The saturation field of the Hubbard model on a chain with four-rings, pentagons and three sites per cell

Spin-½ electrons move on an infinite one-dimensional lattice with sites A, B and C in each cell. Each cell's bonds, with the far end's cell offset in brackets, are of four types:
  α: A–B
  β: A–C
  γ: A–C(1), C–A(1)
  δ: B–B(1)
Coordination numbers are 4 for A, and 3 for B and C.

  H = −Σ_bonds t T_ij + Σ_sites U d_i,

with T_ij = Σ_σ (c†_iσ c_jσ + h.c.), n_i = n_i↑ + n_i↓ and d_i = n_i↑ n_i↓. Here t = 1 and U = 2. There is n = 1 electron per site. A field adds −ω times the total Sᶻ. What is the least ω = ω_c at which the state with all spins up is a ground state?

Bounds are rounded outwards (lower ones down, upper ones up), and Lanczos's values of Δ up; a tiny safety margin can shift even round values. Percentages come from the printed bounds.

A lower bound on ω_c. The polarized state cannot hop, and is an eigenstate of H with energy 0 per site. If one flipped spin changes H by Δ, a dilute gas of them wins for ω < −Δ. Apply S⁻_A − S⁻_C, summed over the cells R with phase exp(ikR) at k = 0. Lanczos's recursion from this state has the diagonal elements 0, 2, 1.96875, ≈2.0551, ≈1.9310 and squared couplings 13, 192/13, ≈10.329, ≈10.964. Numbers marked ≈ are rounded from exact fractions, which the later steps use. Two vectors give Δ = 1 − √(1 + 13) ≤ −2.7416, and further ones −3.8781, −4.2627 and −4.4288.
A larger basis has every configuration, up to translation, that H reaches in a few steps from a flip within one site. With 159 of them, the lowest Δ is about −4.590 at k = 0, −4.463 at π/6, −4.093 at π/3, −3.530 at π/2, −3.461 at 2π/3, −3.811 at 5π/6 and −3.935 at π. At k = 0 the proved bounds are:
steps | configurations | ω_c is at least
1 | 13 | 2.7804
2 | 33 | 4.0143
3 | 51 | 4.3627
4 | 69 | 4.4869
6 | 105 | 4.5655
9 | 159 | 4.5901
12 | 213 | 4.5947
The flip can also fall apart. A hole at k = 0 changes H by at most −3.0996, and a distant down electron at k = 0 by at most −1.3831, so ω_c ≥ 4.4827, which is no better.

An upper bound. Spread the terms of one cell of H − ωSᶻ − μ Σ n_i over equivalent places in a cluster operator h, or in several (I, II, …). The whole is then a positive sum of symmetric copies of these, so if all spins up is lowest in each, it is an exact ground state. The table has the least ω for which this was proved, with each type of term's total shared equally and with the shares optimized. In equal sharing, each of several clusters counts once for every symmetric copy that it has per cell. Sites are named by position, so B1 is site B of cell 1.
row | sites | bonds | equal weights | optimized | excess over 4.5947 | seconds
(a) | A0 B0; A0 C0; B0 B1; A0 C1 | 1α; 1β; 1δ; 1γ | 6.001 | 5.807 | 26% | 0.2
(b) | A0 B0 C0; A0 B0 B1; A0 B0 C1 | 1α 1β; 1α 1δ; 1α 1γ | 7.086 | 5.600 | 22% | 0.3
(c) | A0 B0 B1; A0 C0 A1 | 1α 1δ; 1β 1γ | 6.605 | 5.502 | 20% | 0.2
(d) | A0 B0 C0 A1; A0 B0 C0 B1 | 1α 1β 1γ; 1α 1β 1δ | 9.108 | 5.402 | 18% | 0.4
(e) | A0 B0 C0 C1; B0 A1 B1 B2 | 1α 1β 1γ; 1α 2δ | 6.996 | 5.410 | 18% | 0.3
(f) | A0 B0 C0 A1 B1 | 2α 1β 1γ 1δ | 5.536 | 5.105 | 11% | 0.3
(g) | A0 B0 C0 B1 C1 | 1α 1β 1γ 1δ | 5.858 | 5.346 | 16% | 0.2
(h) | A0 B0 C0 A1 B1 C1 | 2α 2β 2γ 1δ | 4.996 | 4.996 | 8.7% | 0.4
(i) | B0 C0 A1 B1 C1 C2 | 1α 1β 2γ 1δ | 5.423 | 5.243 | 14% | 0.5
(j) | A0 B0 C0 A1 B1 C1 A2 | 2α 2β 3γ 1δ | 5.256 | 4.898 | 6.6% | 3
(k) | B0 C0 A1 B1 C1 B2 C2 | 1α 1β 2γ 2δ | 5.827 | 5.206 | 13% | 2

Row (a), with sites numbered from 1 as listed, has bonds α 12 in I, β 12 in II, δ 12 in III and γ 12 in IV. At ω = 5.81 and μ = 1.04, take
  h on I = −T_12 − 0.304 d_1 + 1.738 d_2 + 0.152 n_1 − 0.869 n_2 − 1.453 Sᶻ_1 − 1.937 Sᶻ_2.
  h on II = −T_12 + 0.854 d_1 + 0.581 d_2 − 0.472 n_1 − 0.336 n_2 − 1.452 Sᶻ_1 − 1.937 Sᶻ_2.
  h on III = −T_12 + 0.262(d_1 + d_2)/2 − 0.171(n_1 + n_2)/2 − 3.873(Sᶻ_1 + Sᶻ_2)/2.
  h on IV = −2 T_12 + 1.45 d_1 + 1.419 d_2 − 0.72 n_1 − 0.704 n_2 − 2.905 Sᶻ_1 − 3.873 Sᶻ_2.
All spins up has −2.412, −2.5025, −2.1075 and −4.813. With Sᶻ lower by ½, 1, 3/2, … the lowest levels exceed that by about 0.02, 0.001, 1.83, 3.39 on I; 0.16, 0.0008, 1.84, 3.39 on II; 0.01, 0.0009, 1.95, 3.87 on III; 0.39, 0.002, 3.78, 6.78 on IV. So ω_c ≤ 5.81. The table's 5.807 has a separate certificate, not shown, with less rounded coefficients.

Row (c) has bonds α 12, δ 23 in I and β 12, γ 23 in II. At ω = 5.51 and μ = 1, take
  h on I = −T_12 − T_23 + 0.012 d_1 + 1.525 d_2 + 0.475 d_3 − 0.006 n_1 − 0.763 n_2 − 0.237 n_3 − 1.368 Sᶻ_1 − 3.853 Sᶻ_2 − 1.657 Sᶻ_3.
  h on II = −T_12 − 2 T_23 + 0.122 d_1 + 1.866 d_3 + 2 d_2 − 0.061 n_1 − 0.933 n_3 − n_2 − 1.382 Sᶻ_1 − 2.76 Sᶻ_3 − 5.51 Sᶻ_2.
All spins up has −4.445 and −6.82. The levels exceed that by about 0.07, 0.004, 0.81, 1.48, 4.54, 6.88 on I; 0.17, 0.005, 0.95, 1.65, 6.21, 9.65 on II. So ω_c ≤ 5.51. The table's 5.502 has a separate certificate.

Row (f) has bonds α 12 45, β 13, γ 34, δ 25. At ω = 5.11 and μ = 1.139, take
  h = −0.263 T_12 − 0.737 T_45 − T_13 − 2 T_34 − T_25 + 0.431 d_1 + 1.569 d_4 + 0.278 d_2 + 1.722 d_5 + 2 d_3 − 0.332 n_1 − 0.807 n_4 + 0.215 n_2 − 1.354 n_5 − 1.139 n_3 − 1.626 Sᶻ_1 − 3.484 Sᶻ_4 − 1.448 Sᶻ_2 − 3.662 Sᶻ_5 − 5.11 Sᶻ_3.
All spins up has −11.082. The levels exceed that by about 0.002, 0.003, 0.05, 0.54, 1.50, 2.51, 5.13, 7.26, 11.64, 15.33. So ω_c ≤ 5.11. The table's 5.105 has a separate certificate.

Row (h) has bonds α 12 45, β 13 46, γ 16 34, δ 25. At ω = 5 and μ = 0.858, take
  h = −(T_12 + T_45)/2 − (T_13 + T_46)/2 − 2(T_16 + T_34)/2 − T_25 + 2(d_1 + d_4)/2 + 2(d_2 + d_5)/2 + 2(d_3 + d_6)/2 − 0.858(n_1 + n_4)/2 − 0.858(n_2 + n_5)/2 − 0.858(n_3 + n_6)/2 − 5(Sᶻ_1 + Sᶻ_4)/2 − 5(Sᶻ_2 + Sᶻ_5)/2 − 5(Sᶻ_3 + Sᶻ_6)/2.
All spins up has −10.074. The levels exceed that by about 0.13, 0.002, 0.31, 0.84, 1.78, 2.56, 4.28, 5.84, 7.81, 10.00, 12.63, 15.00. So ω_c ≤ 5. The table's 4.996 has a separate certificate.

Row (j) is best, and equal weights reach only 4.996. Result: 4.5947 ≤ ω_c ≤ 4.898. So no larger complex can lie more than 0.3033 per flip below the best of the trial states. The upper bound comes from row (j), by a separate certificate that is not shown.